First hole band in a continuum model of twisted bilayer MoSe₂ at 2.5°

Take a moiré period of 7.5 nm and a mass of 0.6 mₑ, rounded so that a wave p = (h, j), in reciprocal vectors 60° apart, costs 59|p|² = 59(h² + hj + j²) meV. Summing over g = (1, 0), (−1, 1), (0, −1), and with illustrative couplings, one valley's holes see −30 Σ cos(g·r + 145°) in layer 1 and −30 Σ cos(g·r − 145°) in layer 2. Tunnelling out of layer 2 multiplies by −24 Σ exp(iq·r), over q = (−1/3, −1/3), (2/3, −1/3), (−1/3, 2/3). Bloch vector k has p = k + G + K in layer 1 and k + G − K in layer 2, with K = (1/3, 1/3). G is any reciprocal vector. With bands E₁(k) ≤ E₂(k) ≤ …, bound the first one's width W and the gap Δ = min E₂ − max E₁, and test whether the band is topological.

Bounds not marked as approximate are rounded outwards (lower ones down, upper ones up), scaled squared distances up and margins down. Percentages and bounds on W and Δ come from the printed numbers.

The potential is at least −81.6 and the tunnelling at most 72 in norm, so H ≥ 59|p|² − 153.6. Using that on the waves beyond a cutoff, in the Schur complement, gives a lower matrix to set against Ritz's. At Γ and ±K, combine each wave with its turns by 120°, which takes (1, 0) to (−1, 1), and by 240°, weighted by 1, ωᵐ and ω²ᵐ, with ω = exp(2πi/3). H conserves this rotation index m, and the waves with |p|² ≤ 1/3 give these small matrices:

k | m | layer: diagonal entry | size of coupling | lowest level ≤ | with more waves
Γ | 0 | 1: 59/3 − 30 cos 145° ≈ 44.2412; 2: 59/3 − 30 cos 145° ≈ 44.2412 | 48 | −3.758 | [−7.415, −7.414]
Γ | 1 | 1: 59/3 − 30 cos 265° ≈ 22.2813; 2: 59/3 − 30 cos 265° ≈ 22.2813 | 24 | −1.718 | [−12.881, −12.880]
Γ | 2 | 1: 59/3 − 30 cos 25° ≈ −7.5226; 2: 59/3 − 30 cos 25° ≈ −7.5226 | 24 | −31.522 | [−34.687, −34.686]
K | 0 | 1: 59/3 − 30 cos 145° ≈ 44.241; 2: 0 | 24√3 | −24.967 | [−35.263, −35.262]
K | 1 | 1: 59/3 − 30 cos 25° ≈ −7.5226 | – | −7.522 | [−27.256, −27.255]
K | 2 | 1: 59/3 − 30 cos 265° ≈ 22.2813 | – | 22.282 | [−3.075, −3.074]

Inversion with the layers swapped gives −K the levels of K, with the same m. In the whole zone |k| ≤ 1/√3, and one lower matrix serves for all levels below −15 if the omitted waves lie higher:

waves | omitted waves at least | upper − lower for E₁ and E₂ at the corners
24 | 59(√(13/3) − 1/√3)² − 153.6 ≈ −20 | no bound
42 | 59(√(19/3) − 1/√3)² − 153.6 ≈ 68 | up to about 0.33
72 | 59(√(31/3) − 1/√3)² − 153.6 ≈ 257 | up to about 0.0016
108 | 59(√(49/3) − 1/√3)² − 153.6 ≈ 554 | up to about 8.3×10⁻⁶

The symmetry k → −k, the rotations and a mirror with complex conjugation leave 1/12 of the zone, a triangle with corners Γ = (0, 0), M = (1/2, 0) and K = (1/3, 1/3). Cut it into cells, and let μ ≤ E₁ be the lower matrix's least eigenvalue. For any point c, μ − 59|k − c|² is concave in k, so its least value at the corners bounds the whole cell. With rounded entries, four triangles give E₁ ≥ −36.448:

corners | μ there | c | 59 × squared distance to c | least difference
Γ, (1/4, 0), (1/6, 1/6) | −34.687, −34.844, −34.906 | (0.09, 0.09) | 1.434, 1.139, 1.041 | −36.121
(1/6, 1/6), (1/3, 1/12), K | −34.906, −34.953, −35.263 | (0.26, 0.26) | 1.542, 1.395, 0.952 | −36.448
(1/4, 0), M, (1/6, 1/6) | −34.844, −34.933, −34.906 | (0.33, 0.08) | 1.133, 1.281, 1.182 | −36.214
(1/3, 1/12), M, K | −34.953, −34.933, −35.263 | (0.41, 0.18) | 1.336, 1.434, 1.041 | −36.367

From above, freeze each cell's lowest state at its centre. Its energy is convex in k, so the corners prove E₁ ≤ −33.205:

corners | frozen state's energy there
Γ, (1/4, 0), (1/12, 1/12) | −33.686, −33.874, −34.610
(1/12, 1/12), (1/4, 0), (1/6, 1/6) | −34.339, −34.422, −34.483
(1/6, 1/6), M, K | −33.319, −33.269, −33.716
(1/4, 0), M, (1/6, 1/6) | −34.291, −33.205, −33.962

E₂ is bounded from below like E₁, after adding to the lower matrix a large multiple of the projector on the centre's lowest state, which has rank one. Conversely, E₁ ≤ −35.26200 at K, E₁ ≥ −34.68605 at Γ and E₂ ≤ −27.30223 at M, so Δ ≤ 7.38382 and W ≥ 0.57595. The slack is the distance to that, as a share of it. Now bisect the worst cell repeatedly, each half keeping its parent's bound if that is better. Here the corner values and distances aren't rounded.

triangles, at most | min E₁ ≥ | max E₁ ≤ | min E₂ ≥ | W ≤ | slack | time
4 | −36.333 | −33.205 | −28.911 | 3.128 | 443% | 0.3 s
16 | −35.414 | −34.410 | −27.558 | 1.004 | 74% | 1.1 s
64 | −35.2621 | −34.6785 | −27.3039 | 0.5836 | 1.3% | 4.7 s
256 | −35.26202 | −34.68604 | −27.30224 | 0.57598 | 0.0052% | 14 s

So 0.57595 ≤ W ≤ 0.57598 and 7.38380 ≤ Δ ≤ 7.38382 meV. The band is isolated, with Δ/W ≥ 12, and has m = 2, 0 and 0 at Γ, K and −K. Up to sign, their sum is the Chern number modulo 3, so it isn't zero.

As the tunnelling varies from its 24 meV, these are the lowest state's m and the least margin by which it lies below the next:

tunnelling | Γ | K | −K
2 | 2, by 1.5 | 0, by 3.1 | 0, by 3.1
5 | 2, by 3.9 | 0, by 3.3 | 0, by 3.3
12 | 2, by 9.3 | 0, by 4.3 | 0, by 4.3
30 | 2, by 18 | 0, by 10 | 0, by 10